Contact forces on a line: energy bounds for AAABC with masses 2 : 2 : 1

Particles on a continuous line, at zero total momentum, have H = Σpᵢ²/2mᵢ − Σgᵢⱼ δ(xᵢ − xⱼ), with ħ = 1, masses m_A = 2, m_B = 2 and m_C = 1, and couplings g_AA = 1, g_AB = 3, g_AC = 4 and g_BC = 0. Like particles are bosons. Bound the bottom E of the spectrum of AAABC, and test its stability.

Bounds given as decimals are rounded outwards (lower ones down, upper ones up), and decimal values of ε down. Percentages come from the printed numbers.

Pairs. If the kinetic energy is shared out as Σaᵢⱼpᵢⱼ², with pᵢⱼ conjugate to xᵢ − xⱼ, each attractive pair contributes at least −g²/4a. With μ the reduced mass, the naive a = 1/(8μ) drops the pairs' overall motion, and Hall and Post's a = (mᵢ + mⱼ)/(2μΣm) does not. Their optimized version also mixes spectators' momenta into each pᵢⱼ (particles are numbered alphabetically). Percentages are gaps to the best upper bound, relative to its size.
The attractive pairs AA, AB and AC get a = (1/8, 1/8, 3/16) and E ≥ 3 × (−2) + 3 × (−18) + 3 × (−64/3) = −124 (145%), or a = (2/9, 2/9, 1/4) and E ≥ 3 × (−9/8) + 3 × (−81/8) + 3 × (−16) = −327/4 (61%). With p₁₂ = (p₁ − p₂)/2, p₁₄ = (p₁ − p₄)/2 − (1/17)(p₂ + p₃) + (1/17)p₅ and p₁₅ = (p₁ − p₅)/2 + (3/82)(p₂ + p₃) + (11/82)p₄, the shares can be a = (0.10158, 0.27868, 0.40408), rounded down, and E ≥ −61.31 (21%).

Orderings. Cut space into the orderings of the particles, and split each contact's g into shares y and y′ for the two orderings that meet there. In one ordering, give the particles numbers u that step up by y from left to right. Completing the squares |∂ᵢΨ + 2mᵢuᵢΨ|², with Σmu shifted to 0, absorbs those shares and leaves the energy ε = −2[Σmu² − (Σmu)²/Σm], so E ≥ min ε. One choice is y = g/2. Another is Barta's, 2mᵢuᵢ = −∂ᵢ ln ψ for ψ = exp(−Σκᵢⱼ|xᵢ − xⱼ|) with κ = μg, and then ε is ψ's local energy. Mirror images are counted together.
Here κ = 1 (AA), 3 (AB), 8/3 (AC) and 0 (BC).
ordering | ε for y = g/2 | 2mu from ψ | its ε
AAABC | −18 | −23/3, −17/3, −11/3, 9, 8 | −235/3
AAACB | −27 | −23/3, −17/3, −11/3, 8, 9 | −235/3
AABAC | −526/9 | −23/3, −17/3, 3, 7/3, 8 | −175/3
AABCA | −39 | −23/3, −17/3, 3, 8/3, 23/3 | −389/9
AACAB | −946/9 | −23/3, −17/3, 8/3, 5/3, 9 | −425/9
AACBA | −42 | −23/3, −17/3, 8/3, 3, 23/3 | −389/9
ABAAC | −466/9 | −23/3, −3, 1/3, 7/3, 8 | −151/3
ABACA | −1051/9 | −23/3, −3, 1/3, 8/3, 23/3 | −317/9
ACAAB | −751/9 | −23/3, −8/3, −1/3, 5/3, 9 | −353/9
BAAAC | −30 | −9, −5/3, 1/3, 7/3, 8 | −163/3
Halving is limited by ABACA, where u = (0, 3/2, 3, 5, 7) and E ≥ −2[291/2 − 28²/9] = −1051/9 (131%). Barta's choice is limited by AAABC, and gives E ≥ −235/3 (55%).

Best shares. Maximizing min ε, with y + y′ ≥ g at each contact, is a convex problem, whose solution is rounded here. The last column compares its multipliers with the orderings' probabilities in the best one-term trial state, each rounded so that they add up to 1.
ordering | y | ε | probability
AAABC | 0.5, 0.5, 2.5, 1.29 | −51.28 | 0.095 / 0.079
AAACB | 0.5, 0.5, 3.78, −1.29 | −51.01 | 0.081 / 0.066
AABAC | 0.5, 1.81, 0.5, 2.63 | −51.29 | 0.119 / 0.108
AABCA | 0.5, 2.08, 0.44, 1.37 | −51.28 | 0.089 / 0.096
AACAB | 0.5, 2.21, 0.22, 1.4 | −51.18 | 0.086 / 0.090
AACBA | 0.5, 2.66, −0.44, 1.6 | −51.29 | 0.087 / 0.096
ABAAC | 1.17, 1.19, 0.5, 2.94 | −51.04 | 0.128 / 0.127
ABACA | 1.37, 0.92, 1.34, 1.06 | −50.98 | 0.099 / 0.113
ACAAB | 0.78, 1.79, 0.5, 1.63 | −51.36 | 0.096 / 0.106
BAAAC | 1.83, 0.5, 0.5, 3.22 | −51.20 | 0.120 / 0.119
So E ≥ −51.36, and with six decimals in y, E ≥ −51.19 (1.1%, 0.09 s).

Upper bounds. The state exp(−Σ c × gap between neighbours) is continuous if each rate c depends only on the two groups that the gap separates, and an ordering then has weight Π1/c, as does its mirror image.
Barta's ψ has c = 23/3 (A|AABC), 9 (B|AAAC), 8 (C|AAAB), 40/3 (AA|ABC), 32/3 (AB|AAC), 31/3 (AC|AAB) and 17 (BC|AAA), and the weighted mean of its ε gives E ≤ −49.82. Rates (8.3, 8.9, 7.4, 13, 11, 11, 15) give −50.33, and a sum of six such terms gives −50.62 (11 s).

Result. The same method bounds the fragments, whose energies are the break-up thresholds. For the whole cluster, −51.19 ≤ E ≤ −50.62. The thresholds obey E(AABC) ≥ −27.55, E(AAAC) ≥ −26.62, E(AAAB) ≥ −21.84 and E(AAC) + E(AB) ≥ −18.65, and the rest are no lower than the last, so AAABC is stable by at least 23.